The ground-state spin of Fe₇ as a pair of butterflies sharing a body site

All 7 sites are Fe³⁺ (s = 5/2). H = Σ J Sᵢ·Sⱼ over 10 bonds (model values, cm⁻¹):
J = 40 on 1–2, 2–3
J = 30 on 1–4, 1–5, 2–4, 2–5, 2–6, 2–7, 3–6, 3–7
Without diagonalizing, which total spin from 1/2 to 35/2 has the least energy E(S)? M is the total Sᶻ.

Bounds are rounded outwards (lower ones down, upper ones up). Differences and the percentage come from the printed bounds.

Lieb–Mattis fails on the loop 1–2–4–1, with its 3 antiferromagnetic bonds. A best collinear state turns 4, 5, 6, 7 down and frustrates 1–2, 2–3, for an energy −2000 + 2×500 = −1000 and |M| = 5/2.

S(A) sums the spins on the sites A, and a ⊗ b → c gives the sizes of two spins and of their sum. In a coupled state Sᵢ acts as gᵢS(A) (projection theorem), with g = 1 at first. Joining A to B adds the energy K times the product S(A)·S(B), where K = Σ J gᵢgⱼ over the bonds between them:
  Align S(4,5) to 5: g = 1/2.
  Align S(6,7) to 5: g = 1/2.
  S₃ with S(6,7), 5/2 ⊗ 5 → 7/2: product (15.75 − 8.75 − 30)/2 = −11.5, K = 2×30×(1/2) = 30, energy −345; g scales by (8.75 − 11.5)/15.75 = −11/63 and 74/63.
  S₁ with S(4,5), 5/2 ⊗ 5 → 7/2: product (15.75 − 8.75 − 30)/2 = −11.5, K = 2×30×(1/2) = 30, energy −345; g scales by (8.75 − 11.5)/15.75 = −11/63 and 74/63.
  S(1,4,5) with S(3,6,7), 7/2 ⊗ 7/2 → 7: product (56 − 15.75 − 15.75)/2 = 12.25, K = 0, energy 0; g scales by 1/2 and 1/2.
  S(1,3…7) with S₂, 7 ⊗ 5/2 → 9/2: product (24.75 − 56 − 8.75)/2 = −20, K = 2×40×(−11/126) + 4×30×(37/126) = 1780/63, energy −35600/63.
So min E ≤ −2×345 − 35600/63 = −79070/63, with S = 9/2. A matrix-product state certifies E(9/2) ≤ −1270.6. Any sector with a lower bound above that is out.

Split H − 125M into solvable pieces, whose minima add up to a lower bound. M′ is a piece's own M:
  10 S₁·S(4,5) − 65M′ is least at 5/2 ⊗ 5 → 11/2: 10×(−1.5) − 65×(11/2) = −372.5; likewise S₃·S(6,7)
  10 S₂·S(4,5,6,7) − 30M′ is least at 5/2 ⊗ 10 → 15/2: 10×(−27.5) − 30×(15/2) = −500
  10 S(1,2,4)² − 30M′ is least at spin 1/2: 10×0.75 − 30×(1/2) = −7.5; likewise S(1,2,5)², S(2,3,6)² and S(2,3,7)²
Bonds in several pieces get their full J: 2×20 = 40 on 1–2; 20 + 10 = 30 on 1–4, 2–4 (and bonds equivalent by symmetry). The pieces' fields total 65 + 2×30 = 125 on 1, 3…7; 5×30 = 150 on 2. The field in excess on single spins costs at most 25×(5/2) = 62.5. Subtract the squares' s(s+1) terms, 1050. The sum is −2×372.5 − 500 − 4×7.5 − 62.5 − 1050 = −2387.5, so at M = S, E(S) ≥ −2387.5 + 125S. That reaches −1270.6 at S ≈ 8.94, and excludes S ≥ 19/2.

A moment bound minimizes ⟨H⟩ requiring only ⟨O†O⟩ ≥ 0 for spin polynomials O of a given degree (at degree 3, scalars and vectors on connected sites), and that S² acts as S(S+1) in the moments used. Optimality adds two facts about a sector's lowest state: ⟨[H, Sᵢ·Sⱼ×Sₖ]⟩ = 0, and ⟨[O, [H, O]]⟩ ≥ 0 for O = Σ c Sᵢ·Sⱼ. Certified bounds on E(S) (costs are for S = 9/2), with a dash where one wasn't run:
S | multiplets | degree 1 (7 moments, <0.1 s) ≥ | degree 2 (61, <0.1 s) ≥ | + optimality (61, <0.1 s) ≥ | + degree 3 (219, 0.5 s) ≥ | trial ≤
1/2 | 1050 | −1333.5 | −1159.1 | – | – | –
3/2 | 1974 | −1391.2 | −1210.8 | – | – | –
5/2 | 2666 | −1439.1 | −1259.8 | – | – | −1256.3
7/2 | 3060 | −1473.0 | −1279.3 | −1279.1 | −1274.8 | −1265.8
9/2 | 3150 | −1487.2 | −1275.8 | −1275.4 | −1270.9 | −1270.6
11/2 | 2975 | −1485.3 | −1251.4 | −1251.0 | −1246.1 | −1239.7
13/2 | 2604 | −1464.7 | −1207.0 | – | – | –
15/2 | 2121 | −1424.4 | −1144.6 | – | – | –
17/2 | 1610 | −1365.9 | −1065.1 | – | – | –
The spins not listed are already excluded.

Degree 1 removes none; degree 2 removes S = 1/2, 3/2, 5/2 and 11/2 to 17/2; optimality removes none; degree 3 removes none. E(9/2) is enclosed to 0.3 cm⁻¹ (0.024% of 1270.6). The bounds don't decide between S = 7/2 and 9/2. The trial energy for S = 7/2 is 4.8 cm⁻¹ above that for 9/2, and E(7/2) is enclosed to 9. The collinear 5/2 is ruled out.

Uncertified mean ⟨Sᶻᵢ⟩ at M = S = 9/2 in the last relaxation (trial state in brackets): −0.63 (−0.61) on {1,3}, −1.94 (−1.94) on {2}, 1.92 (1.91) on {4,5,6,7}. Over all sites they add up to M, apart from rounding.